Density-matrix conditions for 1H-1,2,4-triazole in the Pariser–Parr–Pople model

The molecule is C₂H₃N₃, with the SMILES c1nc[nH]n1. Its five heavy atoms, numbered in that order, have one π orbital each, and the five bonds are 1–2–3–4–5 and 1–5. The Hamiltonian is H = −t Σ hᵢⱼ + Σ εᵢnᵢ + U Σ nᵢ↑nᵢ↓ + Σ Vᵢⱼ(nᵢ − zᵢ)(nⱼ − zⱼ), where hᵢⱼ = Σσ (c†ᵢσ cⱼσ + h.c.) hops along a bond. Here t = 2.4 eV and U = 8 eV. The site energy εᵢ is −2 eV on nitrogens 2 and 5, −8 eV on nitrogen 4, and 0 elsewhere. The core charge zᵢ is 2 on atom 4, and 1 elsewhere. The geometry is idealized as flat, with bonds of 1.4 Å and regular rings. The last sum has each pair of atoms once. At r Å apart, Vᵢⱼ is the screened form U/(2√(1 + 0.6117r²)) rounded to 0.01 eV, which at the shortest distances gives 2.70 eV at 1.40 Å and 1.97 eV at 2.265 Å.

We bound E₀, the lowest energy of this finite lattice model with six π electrons and any spin, by minimizing ⟨H⟩ under conditions that every two-electron density matrix obeys. The dual solutions are verified in interval arithmetic.

Bounds are rounded outwards (lower ones down, upper ones up). Gaps, gains and their percentages come from the printed numbers, and those marked ≤ are rounded up.

The Hückel levels are −9.539, −4.436, −2.674, 1.633 and 3.017 eV, so six free electrons close a shell below a gap of 4.307 eV. The best determinant found gives E₀ ≤ −20.9224 eV and a numerical eigenvector of spin 0 over 100 determinants gives E₀ ≤ −21.7049 eV, a correlation energy of 0.7825 eV.

Averaged over spin rotations, the one- and two-electron density matrices have 190 distinct entries, which fix ⟨H⟩ and are tied by ⟨Σnᵢ⟩ = 6 and ⟨c†c(Σnᵢ − 6)⟩ = 0. Condition D asks for ⟨A†A⟩ ≥ 0 for every combination A of products cc, which gives blocks of 15 singlet and 10 triplet pairs. Alone, it lets all 15 electron pairs take the ground state of two electrons with the one-body terms divided by 5, after the products of charges are expanded. That energy is at least −5.0963 eV for a singlet and −4.9327 eV for a triplet, so E₀ ≥ 32.69 + 15×(−5.0963) = −43.7545 eV. This puts 4.46 electrons in one orbital.

Q does the same for c†c†, and G for c†c less a constant, with 25 charge and 25 spin operators. T1 and T2 ask for ⟨A†A + AA†⟩ ≥ 0 with A made of ccc or of c†cc, in which three-electron terms cancel; T2 has 125 spin-½ and 50 spin-3/2 operators.

conditions | largest block | seconds | E₀ ≥ | gap/correlation energy
DQ | 15 | 0.1 | −22.363 | 84%
DG | 25 | 0.2 | −21.950 | 31%
DQG | 25 | 0.2 | −21.7434 | 4.9%
DQG + T1 | 40 | 0.3 | −21.7127 | 1.0%
DQG + T2 terms within a bond | 35 | 0.3 | −21.7434 | 4.9%
DQG + T2 terms on any two atoms | 65 | 0.4 | −21.7275 | 2.9%
DQG + T1 + T2 | 125 | 1.7 | −21.7056 | 0.089%

The optima found violate the missing conditions by these lowest eigenvalues, for A with a unit vector of coefficients over distinct products of spin orbitals.

optimum | Q (singlet, triplet) | G (charge, spin) | T1 (spin ½, 3/2) | T2 (spin ½, 3/2)
D | −1.9, −1.9 | −4.7, −8.9 | −2.0, −2.0 | −8.9, −8.9
DQ | imposed | −0.079, −0.11 | −0.078, −0.026 | −0.17, −0.11
DG | −0.046, −0.0076 | imposed | −0.027, −0.0036 | −0.055, −0.026
DQG | imposed | imposed | −0.0047, −0.0011 | −0.0070, −0.0049
DQG + T1 | imposed | imposed | imposed | −0.00076, −0.00050

A most violated T2 operator at the DQG optimum has 10%, 57% and 33% of its weight on one, two and three atoms. Of the 0.0378 eV that T1 and T2 gain together, T1 alone brings 81% and T2 within bonds 0%. Taking one block out of DQG lowers its unrounded bound (in eV) by 0.209 for G's spin block, 0.132 for Q's singlets, 0.122 for G's charge block, 0.035 for D's singlets and 0.028 for Q's triplets, and by under 0.001 for D's triplets. Some of the uncertified optimal moments compare with the trial state's as follows.

moment | DQ | DQG | all five | trial state
⟨n₁⟩ | 0.969 | 0.947 | 0.946 | 0.946
⟨n₂⟩ | 1.225 | 1.246 | 1.249 | 1.249
⟨n₃⟩ | 0.976 | 0.950 | 0.947 | 0.947
⟨n₄⟩ | 1.593 | 1.610 | 1.611 | 1.611
⟨n₅⟩ | 1.236 | 1.247 | 1.247 | 1.247
⟨n₁↑n₁↓⟩ | 0.123 | 0.148 | 0.151 | 0.151
⟨n₂↑n₂↓⟩ | 0.277 | 0.324 | 0.332 | 0.332
⟨n₃↑n₃↓⟩ | 0.131 | 0.151 | 0.152 | 0.152
⟨n₄↑n₄↓⟩ | 0.605 | 0.630 | 0.633 | 0.633
⟨n₅↑n₅↓⟩ | 0.292 | 0.322 | 0.325 | 0.325
⟨h₁₂⟩ | 1.105 | 1.109 | 1.114 | 1.114
⟨h₁₅⟩ | 1.395 | 1.417 | 1.421 | 1.421
⟨h₂₃⟩ | 1.339 | 1.363 | 1.367 | 1.367
⟨h₃₄⟩ | 1.069 | 1.069 | 1.073 | 1.074
⟨h₄₅⟩ | 0.891 | 0.858 | 0.861 | 0.861
⟨S₁·S₂⟩ | −0.260 | −0.182 | −0.182 | −0.182
⟨S₁·S₅⟩ | −0.385 | −0.313 | −0.308 | −0.308
⟨S₂·S₃⟩ | −0.363 | −0.282 | −0.276 | −0.276
⟨S₃·S₄⟩ | −0.179 | −0.144 | −0.145 | −0.145
natural occupation 2 | 1.936 | 1.952 | 1.956 | 1.956
natural occupation 3 | 1.923 | 1.923 | 1.927 | 1.927
natural occupation 4 | 0.078 | 0.080 | 0.073 | 0.072
natural occupation 5 | 0.077 | 0.056 | 0.053 | 0.053

As the electron number N varies, the first three rungs give these lower bounds.

N | best determinant | trial spin | E₀ ≤ | DQ | DG | DQG | last gap/correlation energy
4 | −18.576 | 1 | −18.988 | −19.733 | −19.351 | −19.247 | 63%
5 | −21.594 | 1/2 | −22.209 | −23.033 | −22.632 | −22.461 | 41%
6 | −20.9224 | 0 | −21.7049 | −22.363 | −21.950 | −21.7434 | 4.9%
7 | −13.626 | 1/2 | −14.055 | −14.354 | −14.764 | −14.116 | 14%
8 | −2.78358 | 0 | −2.96293 | −2.96294 | −3.642 | −2.96294 | ≤0.01%